Branching on symmetry in a 2-RDM bound: 10 electrons in 8 orbitals of diazomethane with its C–H5 bond stretched to 2.30 Å

Diazomethane (CH₂N₂, SMILES C=[N+]=[N-], with its heavy atoms numbered from the left), with its C–H5 bond stretched from 1.07 to 2.30 Å. Bond lengths in Å: C–N2 1.25; N2–N3 1.13; C–H4 1.07. We keep 10 electrons in 8 localized RHF/cc-pVDZ orbitals, and freeze the other 12. Filled in the mean field: 1 = σ(C–H4), 2 = sp(N3), 3 = π(N2–N3), 4 = π(C–N2), 5 = σ(C–H5). Empty: 6 = σ*(C–H5), 7 = π*(C–N2–N3), 8 = σ*(C–H4).

H = Σ h_pq E_pq + ½ Σ (pq|rs)(E_pq E_rs − δ_qr E_ps), where E_pq = a_p†a_q + b_p†b_q, and a and b annihilate up and down electrons. Our bounds are for this finite model, defined by these rounded integrals, with h_pq = h_qp, (pq|rs) = (qp|rs) = (rs|pq) and all others zero. Repulsion integrals under 12 were replaced by their mean field. All energies are in millihartree.
h11 = −3662, h22 = −3691, h33 = −3613, h44 = −3506, h55 = −2755, h66 = −2737, h77 = −3288, h88 = −2668, h12 = −7, h15 = −28, h16 = −21, h18 = −353, h25 = −4, h34 = −124, h37 = −8, h47 = 50, h56 = −615, h58 = −38, h68 = 15
(11|11) = 697, (11|22) = 168, (11|33) = 220, (11|44) = 417, (11|55) = 319, (11|66) = 354, (11|77) = 349, (11|88) = 638, (22|22) = 769, (22|33) = 556, (22|44) = 241, (22|55) = 164, (22|66) = 162, (22|77) = 390, (22|88) = 166, (33|33) = 580, (33|44) = 326, (33|55) = 198, (33|66) = 207, (33|77) = 453, (33|88) = 216, (44|44) = 505, (44|55) = 309, (44|66) = 349, (44|77) = 457, (44|88) = 398, (55|55) = 415, (55|66) = 436, (55|77) = 271, (55|88) = 306, (66|66) = 488, (66|77) = 303, (66|88) = 341, (77|77) = 505, (77|88) = 335, (88|88) = 644
(14|14) = 31, (15|15) = 24, (16|16) = 24, (17|17) = 23, (18|18) = 145, (23|23) = 69, (27|27) = 36, (34|34) = 31, (37|37) = 117, (45|45) = 12, (46|46) = 13, (47|47) = 122, (48|48) = 16, (56|56) = 164, (58|58) = 18, (68|68) = 19, (78|78) = 13
(11|15) = −31, (11|16) = −24, (11|18) = 31, (11|34) = −32, (11|37) = −74, (11|47) = 103, (11|56) = 128, (11|58) = 39, (22|18) = 13, (22|37) = 164, (22|47) = −79, (22|56) = 31, (22|68) = −12, (33|18) = 25, (33|34) = 33, (33|37) = 93, (33|47) = −98, (33|56) = 48, (33|68) = −17, (44|18) = 82, (44|34) = 17, (44|37) = −93, (44|56) = 118, (44|68) = −32, (55|15) = 29, (55|16) = 22, (55|18) = 50, (55|34) = −14, (55|37) = −43, (55|47) = 51, (55|58) = −15, (66|15) = 28, (66|16) = 22, (66|18) = 73, (66|34) = −14, (66|37) = −58, (66|47) = 60, (66|58) = −18, (77|18) = 66, (77|34) = 37, (77|37) = −34, (77|47) = −61, (77|56) = 95, (77|68) = −26, (88|15) = −33, (88|16) = −23, (88|34) = −27, (88|37) = −69, (88|47) = 91, (88|56) = 121, (88|58) = 40, (88|68) = −14
(14|17) = 26, (14|48) = 19, (14|78) = 17, (15|16) = 22, (15|18) = 25, (16|18) = 12, (17|48) = 16, (17|78) = 15, (18|37) = −20, (18|47) = 34, (18|56) = 40, (18|58) = −24, (18|68) = −17, (23|27) = 48, (34|37) = −23, (34|47) = −55, (37|56) = −25, (45|46) = 12, (47|56) = 34, (48|78) = 14, (56|68) = −21, (58|68) = 12

We want a narrow window on the energy E of the lowest singlet. Does symmetry help more than further positivity conditions? The variational 2-RDM (two-electron reduced density matrix) lower bound, or bootstrap, is a semidefinite program. Its unknowns are the one- and two-body moments (expectation values), and it minimizes ⟨H⟩ under conditions that the true state meets. The moments that it finds, the minimizer, need not be those of any state. They can be taken real, and averaged over spin rotations and the changes of orbitals' signs that leave H unchanged. We start with the sum rules ⟨N⟩ = 10, ⟨E_pq N⟩ = 10⟨E_pq⟩ and ⟨S²⟩ = 0, and with ⟨O†O⟩ ≥ 0 for every O that removes two electrons (the P condition), adds two (Q) or moves one (G). Our plan from the start is to branch on a symmetry. In the first step we compare that with some cheap conditions, and then we set a target for the gap. At each later step we try further conditions, going on to larger ones, up to a limit, if none gains much. We shortlist them by their results, and from that list keep the cheapest that meets the target, or else the cheapest that gains at least half as much as the best.

For orbital 1, say, α1 = a1†a1, β1 = b1†b1, α1′ = 1 − α1, n1 = E11, m1 = 2 − n1, S1 is its spin, and z1, s1 and d1 project on zero, single and double occupation. A configuration lists the number of electrons in each orbital. The upper bound comes from a trial state, here the lowest singlet eigenvector, at −20258.356. Its main configurations, with their weights rounded down, are 22222000 85.4%, 22220200 9.7%, 22202020 1.4%, 22022020 1.0%, 02222002 0.53%, 22220101 0.29%. Numbers are computed in floating point unless they are called proved. Proved bounds are rounded outwards. Unproved energies and gains can be off by 1 in their last digit, as we round them so that they add up. Working uses the printed numbers, an expectation value given without working uses the unrounded moments, and a 0 may be a small number rounded.

Step 1. P, Q and G give −20265.665, which leaves a gap of 7.309. We show a few of the moments, rounded, in units of 10⁻⁴. We mostly pick ones that differ a lot from the trial state's, or that a test below depends on.
moment | meaning | trial state | minimizer
m3n7 | holes in π(N2–N3) times electrons in π*(C–N2–N3) | 517 | 674
m4m5 | holes in π(C–N2) times holes in σ(C–H5) | 117 | 491
m4n6 | holes in π(C–N2) times electrons in σ*(C–H5) | 121 | 682
m4n7 | holes in π(C–N2) times electrons in π*(C–N2–N3) | 759 | 948
n6n7 | electrons in σ*(C–H5) times electrons in π*(C–N2–N3) | 180 | 741
E43 | an electron from π(N2–N3) to π(C–N2) | 172 | 245
E74E65 | electrons from π(C–N2) to π*(C–N2–N3) and from σ(C–H5) to σ*(C–H5) | −786 | −1150
Against the trial state, the minimizer changes the terms of H that move no electrons by +14.57. Among the others, it saves most on moving two electrons from π(C–N2) and σ(C–H5) to σ*(C–H5) and π*(C–N2–N3) (−2.47), then an electron from π(N2–N3) to π(C–N2) (−2.38), then a pair from σ(C–H4) to σ*(C–H4) (−1.99).
With K = n6 + n7 + n8 electrons excited, ⟨K(K − 1)⟩/⟨K⟩ would be 1 for double excitations alone. It is 1.13 in the trial state and 1.55 in the minimizer, whose excitations come in larger bunches.

To find the numbered tests, we scan thousands of simple inequalities at the minimizer, and pick a few that it breaks, favouring short ones with a large estimated gain.

(1) X = m2 + m3 + m4 − n7, or 6 less the electrons in sp(N3), π(N2–N3), π(C–N2) and π*(C–N2–N3), takes integer values, so X² ≥ X.
⟨X⟩ = ⟨m2 + m3 + m4 − n7⟩ = 6 + 388 + 569 − 733 = 230
⟨X²⟩ = ⟨m2 + m3 + m4 + n7 + 2 z2 + 2 z3 + 2 z4 + 2 d7 + 2 m2m3 + 2 m2m4 − 2 m2n7 + 2 m3m4 − 2 m3n7 − 2 m4n7⟩ = 6 + 388 + 569 + 733 + 2(3) + 2(140) + 2(221) + 2(342) + 2(0) + 2(3) − 2(12) + 2(142) − 2(674) − 2(948) = 130
⟨½X(X − 1)⟩ = ½(130) − ½(230) = −50, which is impossible. The trial state gives 5.

Erdahl's T1 condition is ⟨O†O + OO†⟩ ≥ 0 for any sum O of products of three annihilators. The three-body terms cancel. T2 is like T1, but for products of a creator followed by two annihilators. T2′ extends T2 by letting each of its two squares add its own single annihilators, on any of the same orbitals, to O. Braces limit O to some orbitals. Three sets in braces give the orbitals for each of O's three factors. We can ask that a few orbitals have a positive reduced density matrix, with only the electron numbers and spins that the other orbitals can complete. Its higher moments are new unknowns, shared with any other condition on those orbitals.
A condition's cost is its number of Lagrange multipliers: one for an equation or inequality, and r(r + 1)/2 for each spin block with r rows, which makes 6304 for P, Q and G. Its least eigenvalue is that of its matrix at the current minimizer, in the moments' units, with a row for each distinct product of operators. Its gain is the rise in the bound when we add it and solve again. A density matrix has a row for each allowed state. Higher moments are chosen to make the least eigenvalue as large as possible, even where kept conditions share them.
To search for good orbitals for a type of condition, we estimate the gains of many choices, solve with up to three of the most promising, and list the best. Other candidates may just take the orbitals of a numbered test. In all we solve with 10 conditions, and list 6.
condition | cost | least eigenvalue | gain
(1) alone | 1 | – | 0.233
T2′ on {6,8} | 81 | −20 | 0.080
density matrix of {1,5,6,8} | 902 | −1.2 | 1.819
density matrix of {2,3,4,7} | 902 | −1.5 | 1.378
T2 on {3,4,5,7}†{4,7}{5,6,7} | 1200 | −76 | 0.600
T1 on {3,7,8}{4,5,7}{1,3,4,5} | 1396 | −59 | 1.237

Now consider symmetry. Every term of H changes the number of electrons in {3,4,7} by an even amount, so an eigenstate can be taken to have a definite parity there, which is that of the number of singly occupied orbitals.
{3,4,7} is even in the trial state, which requires four inequalities. The minimizer does worst on s3 − s4 + s7 ≥ 0, with ⟨s3 − s4 + s7⟩ = 108 − 127 + 50 = 31, which passes this test.

We can add the density matrix of such a set with both parities, or branch: solve once with only its even states and once with only its odd ones, and take the lower of the two bounds.
orbitals | both parities | even | odd | gain
{3,4,7} | −20264.509 | −20264.233 | −20168.044 | 1.432
As planned, we branch on {3,4,7}, which gains less than the best of the conditions above, even though we put a low cap on their cost. The density matrix with both parities already gives 1.156 of that gain. Adding all of T1 instead would gain 4.423 at a cost of 15792. The odd branch is already above the trial state, so only the even one needs more work, and its gap is 5.877. We set a target of 0.7. From now on, a density matrix keeps only the states that can occur in that branch.

Step 2.
moment | meaning | trial state | minimizer
z1 | σ(C–H4) empty | 69 | 94
m4n6 | holes in π(C–N2) times electrons in σ*(C–H5) | 121 | 631
n6n7 | electrons in σ*(C–H5) times electrons in π*(C–N2–N3) | 180 | 738
S1·S7 | spin correlation of σ(C–H4) and π*(C–N2–N3) | 3 | 14
E74E65 | electrons from π(C–N2) to π*(C–N2–N3) and from σ(C–H5) to σ*(C–H5) | −786 | −1186
⟨K(K − 1)⟩/⟨K⟩ is 1.57, against 1.13 in the trial state.

(2) The spin of π*(C–N2–N3) can couple to σ(C–H4) only while that holds one electron, and S1·S7 is −¾ in a singlet and ¼ in a triplet. So S1·S7 ≤ ¼ s1.
⟨¼ s1 − S1·S7⟩ = ¼(18) − 14 = −9.5, which is impossible. The trial state gives 6.2.

(3) This tests the amplitude for moving two electrons from σ(C–H4) and π*(C–N2–N3) to π(C–N2) and σ*(C–H4) with the T2 operators u = b1†a1a8, v = b4†a1a7 and w = b8†a1a8, writing (u,v) for ⟨u†v + vu†⟩.
(u,u) = ⟨α1β1′α8 + α1′β1α8′⟩ = ⟨½ m1 − z1 + ⅔ S1·S8⟩ = ½(206) − 94 + ⅔(−12) = 1
(v,v) = ⟨α1β4′α7 + α1′β4α7′⟩ = ⟨½ m1 − ¼ m1m4 − ¼ m1n7 + ¼ m4n7 + ⅓ S1·S4 + ⅓ S1·S7 + ⅓ S4·S7⟩ = ½(206) − ¼(111) − ¼(202) + ¼(866) + ⅓(−6) + ⅓(14) + ⅓(−28) ≈ 235
(w,w) = ⟨α1α8β8′ + α1′α8′β8⟩ = ⟨½ n8 − d8 + ⅔ S1·S8⟩ = ½(240) − 91 + ⅔(−12) = 21
(u,v) = ⟨−a8†b4†b1a7⟩ = ⟨−⅓ E41E87 − ⅙ E81E47⟩ = −⅓(−256) − ⅙(156) ≈ 59
(u,w) = ⟨b8†b1α1′ − b8†b1α8⟩ = ⟨−½ E81n8 + ½ E81m1⟩ = −½(21) + ½(9) = −6
(v,w) = ⟨−a7†b8†b4a8⟩ = ⟨−⅙ E74n8 − ⅓ E84E78⟩ = −⅙(−26) − ⅓(1) = 4
For O = 5u − v + w, (O,O) = 25(1) + 235 + 21 − 10(59) + 10(−6) − 2(4) = −377, which is impossible. The trial state gives 129.

Doublet or quartet limits O to that spin.
We solve with 15 conditions, and list 10.
condition | cost | least eigenvalue | gain
density matrix of {1,7} | 15 | −4.9 | 0.032
(2) for every choice of orbitals | 56 | – | 0.039
T2 on {1,4,8}†{1}{7,8} | 99 | −14 | 0.329
quartet T1 on {1,4,5,6,7,8} | 210 | −25 | 0.243
density matrix of {1,4,7,8} | 868 | −1.0 | 1.125
density matrix of {1,5,6,8} | 902 | −0.84 | 1.172
doublet T1 on {1,4,6}{1,4,6,8}{1,5,7,8} | 1176 | −45 | 1.543
quartet T2 on {1,4,5,6,8} | 1275 | −60 | 1.087
quartet T2 on {1,4,5,7,8} | 1275 | −30 | 0.895
T1 on {1,4,6}{1,4,6,8}{4,5,6,7,8} | 1411 | −46 | 1.659
We keep the density matrix of {1,4,7,8}, and the gap falls to 4.752.

Step 3.
moment | meaning | trial state | minimizer
m1n8 | holes in σ(C–H4) times electrons in σ*(C–H4) | 301 | 348
m5n7 | holes in σ(C–H5) times electrons in π*(C–N2–N3) | 182 | 694
n6n7 | electrons in σ*(C–H5) times electrons in π*(C–N2–N3) | 180 | 687
n7n8 | electrons in π*(C–N2–N3) times electrons in σ*(C–H4) | 35 | 134
E74E65 | electrons from π(C–N2) to π*(C–N2–N3) and from σ(C–H5) to σ*(C–H5) | −786 | −1126
⟨K(K − 1)⟩/⟨K⟩ is 1.49, against 1.13 in the trial state.

(4) This tests the amplitude for moving an electron from σ*(C–H5) to σ*(C–H4) with the T2 operators u = b7†a1a8, v = b8†a4a8, w = b7†a1a6 and x = b8†a4a6.
(u,u) = ⟨α1β7′α8 + α1′β7α8′⟩ = ⟨½ n8 + ¼ m1n7 − ¼ m1n8 − ¼ n7n8 + ⅓ S1·S7 + ⅓ S1·S8 + ⅓ S7·S8⟩ = 12
(v,v) = ⟨α4α8β8′ + α4′α8′β8⟩ = ⟨½ n8 − d8 + ⅔ S4·S8⟩ = 37
(w,w) = ⟨α1α6β7′ + α1′α6′β7⟩ = ⟨½ n6 − ¼ m1n6 + ¼ m1n7 − ¼ n6n7 + ⅓ S1·S6 + ⅓ S1·S7 + ⅓ S6·S7⟩ = 922
(x,x) = ⟨α4α6β8′ + α4′α6′β8⟩ = ⟨½ n6 − ¼ m4n6 + ¼ m4n8 − ¼ n6n8 + ⅓ S4·S6 + ⅓ S4·S8 + ⅓ S6·S8⟩ = 957
(u,v) = ⟨−a1†b8†b7a4⟩ = ⟨−⅓ E14E87 − ⅙ E84E17⟩ = 12
(u,w) = ⟨a8†a6 − a8†a6α1′ − a8†a6β7⟩ = ⟨½ E86 − ⅙ E86m1 − ⅓ E86n7 − ⅙ E81E16 − ⅙ E76E87⟩ = 152
(u,x) = 0
(v,w) = 0
(v,x) = ⟨a8†a6 − a8†a6α4′ − a8†a6β8⟩ = ⟨½ E86 − ½ E86n8 − ⅙ E86m4 − ⅙ E84E46⟩ = 168
(w,x) = ⟨−a1†b8†b7a4⟩ = ⟨−⅓ E14E87 − ⅙ E84E17⟩ = 12
For O = 9u − 5v − w + x, (O,O) = 81(12) + 25(37) + 922 + 957 − 90(12) − 18(152) + 18(0) + 10(0) − 10(168) − 2(12) = −1744, which is impossible. The trial state gives 767.

We solve with 11 conditions, and list 7.
condition | cost | least eigenvalue | gain
T2 on {7,8}†{1,4}{6,8} | 172 | −18 | 0.124
quartet T1 on {1,3,4,5,6,8} | 210 | −21 | 0.380
T1 on {6,8}{1,4,5,8}{1,3,4,6,8} | 1171 | −35 | 0.965
quartet T2 on {1,3,4,5,7}†{3,5,6,7}{4,5,6,7} | 1275 | −49 | 0.432
doublet T1 on {1,4,6}{1,5,8}{1,3,4,6,8} | 1275 | −35 | 0.865
quartet T2 on {1,4,5,6,8} | 1275 | −58 | 0.856
T1 on {1,4,6}{1,4,6,8}{4,5,6,7,8} | 1411 | −34 | 1.097
We keep T1 on {6,8}{1,4,5,8}{1,3,4,6,8}, and the gap falls to 3.787.

Step 4.
moment | meaning | trial state | minimizer
z4 | π(C–N2) empty | 171 | 189
m4m5 | holes in π(C–N2) times holes in σ(C–H5) | 117 | 568
m4n6 | holes in π(C–N2) times electrons in σ*(C–H5) | 121 | 605
E64E45 | electrons from π(C–N2) to σ*(C–H5) and from σ(C–H5) to π(C–N2) | 7 | −70
E74E65 | electrons from π(C–N2) to π*(C–N2–N3) and from σ(C–H5) to σ*(C–H5) | −786 | −1114
Against the trial state, the minimizer changes the terms of H that move no electrons by +7.11. Among the others, it saves most on moving two electrons from π(C–N2) and σ(C–H5) to σ*(C–H5) and π*(C–N2–N3) (−2.23), then an electron from σ*(C–H5) to σ*(C–H4) (−1.08), then an electron from σ(C–H5) to σ*(C–H5) (−0.89).
⟨K(K − 1)⟩/⟨K⟩ is 1.48, against 1.13 in the trial state.

(5) This tests the amplitude for moving an electron from σ(C–H5) to σ*(C–H5) with the T2 operators u = b4†a4a5, v = b5†a5a6, w = b4†a4a6 and x = b7†a4a6.
(u,u) = ⟨α4β4′α5 + α4′β4α5′⟩ = ⟨½ m4 − z4 + ⅔ S4·S5⟩ = 42
(v,v) = ⟨α5β5′α6 + α5′β5α6′⟩ = ⟨½ m5 − z5 + ⅔ S5·S6⟩ = 15
(w,w) = ⟨α4β4′α6 + α4′β4α6′⟩ = ⟨½ m4 − z4 + ⅔ S4·S6⟩ = 37
(x,x) = ⟨α4α6β7′ + α4′α6′β7⟩ = ⟨½ n6 − ¼ m4n6 + ¼ m4n7 − ¼ n6n7 + ⅓ S4·S6 + ⅓ S4·S7 + ⅓ S6·S7⟩ = 992
(u,v) = ⟨a6†b4†b5a4⟩ = ⟨−⅙ E65m4 + ⅓ E64E45⟩ = −30
(u,w) = ⟨−a6†a5α4′ + a6†a5β4′⟩ = ⟨⅙ E65m4 − ⅓ E64E45⟩ = 30
(u,x) = ⟨−a5†b7†b4a6⟩ = ⟨−⅙ E54E76 − ⅓ E74E56⟩ = −126
(v,w) = ⟨−a4†b5†b4a5⟩ = ⟨⅔ S4·S5⟩ = 3
(v,x) = ⟨−a5†b7†b5a4⟩ = ⟨⅙ E74m5 − ⅓ E75E54⟩ = 1
(w,x) = ⟨b7†b4α4′ − b7†b4α6⟩ = ⟨½ E74m4 − ⅓ E74n6 − ⅙ E64E76⟩ = 54
For O = 6u + 5v − 4w + x, (O,O) = 36(42) + 25(15) + 16(37) + 992 + 60(−30) − 48(30) + 12(−126) − 40(3) + 10(1) − 8(54) = −1823, which is impossible. The trial state gives 1266.

We solve with 22 conditions, and list 12. From a long list like this one we also drop some at random, but never the best of all.
condition | cost | least eigenvalue | gain
T2 on {4,5,7}†{4,6}{5,6} | 276 | −37 | 0.071
quartet T2 on {1,4,5,6}†{4,6,7}{5,6,7} | 300 | −64 | 0.222
quartet T1 on {1,3,4,5,6,7,8} | 630 | −5.2 | 0.054
quartet T2 on {1,4,5,6,8} | 1275 | −48 | 0.477
T1 on {1,4,6}{1,4,6,8}{4,5,6,7,8} | 1411 | −39 | 0.277
T1 on {5,6}{1,4,6}{1,3,5,6,7,8} | 1415 | −77 | 0.325
T1 on {1,4,5,6,7,8} | 2695 | −89 | 0.858
T2′ on {1,5,6,8} | 2928 | −26 | 0.357
T2 on {3,4,5,6,7}†{4,5,6}{4,5,6,7} | 3315 | −103 | 0.500
T1 on {1,3,4,5,6,7,8} | 6958 | −106 | 1.200
T2′ on {3,4,5,6,7}†{5,6,7}{3,4,5,7} | 7140 | −138 | 0.629
quartet T2 on {1,3,4,5,6,7}†{1,4,5,6,7,8}{3,4,5,6,7,8} | 8001 | −79 | 1.237
We keep T1 on {1,4,5,6,7,8}, and the gap falls to 2.929.

Step 5.
moment | meaning | trial state | minimizer
m1m3 | holes in σ(C–H4) times holes in π(N2–N3) | 10 | 95
m4n6 | holes in π(C–N2) times electrons in σ*(C–H5) | 121 | 248
n6n7 | electrons in σ*(C–H5) times electrons in π*(C–N2–N3) | 180 | 294
E73E65 | electrons from π(N2–N3) to π*(C–N2–N3) and from σ(C–H5) to σ*(C–H5) | 633 | 811
E74E65 | electrons from π(C–N2) to π*(C–N2–N3) and from σ(C–H5) to σ*(C–H5) | −786 | −1051

We solve with 10 conditions, and list 9.
condition | cost | least eigenvalue | gain
density matrices of {1,3,4,7} and {1,5,6,8} | 1161 | −0.88 | 0.741
quartet T1 | 1596 | −3.7 | 0.013
quartet T2 on {1,4,5,6,7,8} | 4095 | −19 | 0.378
quartet T2 on {1,3,4,7,8}†{1,4,5,6,7,8}{3,4,5,6,7,8} | 5565 | −26 | 0.596
quartet T2 on {1,3,4,7,8}†{1,3,4,5,6,7,8}{2,3,4,5,6,7,8} | 9870 | −26 | 0.599
T2′ on {3,4,5,6,7} | 10455 | −43 | 0.504
all of T1 | 15792 | −24 | 0.522
T2′ on {3,4,5,6,7,8}†{3,4,5,6}{5,6,7,8} | 19371 | −62 | 0.716
quartet T2 | 25200 | −31 | 0.898
We keep the density matrices of {1,3,4,7} and {1,5,6,8}, and the gap falls to 2.188.

Step 6. The unit is now 10⁻⁵.
moment | meaning | trial state | minimizer
z2 | sp(N3) empty | 27 | 48
S1·S2 | spin correlation of σ(C–H4) and sp(N3) | 0 | 25
S3·S5 | spin correlation of π(N2–N3) and σ(C–H5) | 0 | −72
S6·S7 | spin correlation of σ*(C–H5) and π*(C–N2–N3) | −4 | −72
E74E65 | electrons from π(C–N2) to π*(C–N2–N3) and from σ(C–H5) to σ*(C–H5) | −7863 | −10345

(6) The spin of σ(C–H4) can couple to sp(N3) only while that holds one electron. So S1·S2 ≤ ¼ s2.
⟨¼ s2 − S1·S2⟩ = ¼(9) − 25 = −22.75, which is impossible. The trial state gives 0.2.

condition | cost | least eigenvalue | gain
density matrix of {1,2} | 15 | −11 | 0.031
(6) for every choice of orbitals | 56 | – | 0.030
quartet T1 | 1596 | −4.1 | 0.002
all of T1 | 15792 | −151 | 0.271
quartet T2 | 25200 | −247 | 0.454
We keep all of T1, and the gap falls to 1.917.

We stop here, at our limit of six steps.

The bound falls short of the target. Without branching, the same additions and the density matrix of {3,4,7} with both parities would leave 1.948. For comparison, the even branch would leave 2.620 with all of T1 at a cost of 15792, or 0.183 with all of T2′ at a cost of 164856.

For the conditions that we kept, the Lagrange multipliers write H as a constant plus terms with nonnegative expectation values (a sum-of-squares certificate, too long to print). Rounding them and the trial state, checking in exact arithmetic and rounding the result outwards proves that the odd branch is at least −20168.044, and that −20260.273 ≤ E ≤ −20258.355.
Evaluating the certificate in the trial state shows where the remaining gap is, rounded so as to add up: 0.008 in P, 0.044 in Q, 1.091 in G, 0.062 in the density matrix of {1,4,7,8}, 0.228 in the density matrices of {1,3,4,7} and {1,5,6,8} and 0.484 in all of T1. The other conditions have under 0.001 each.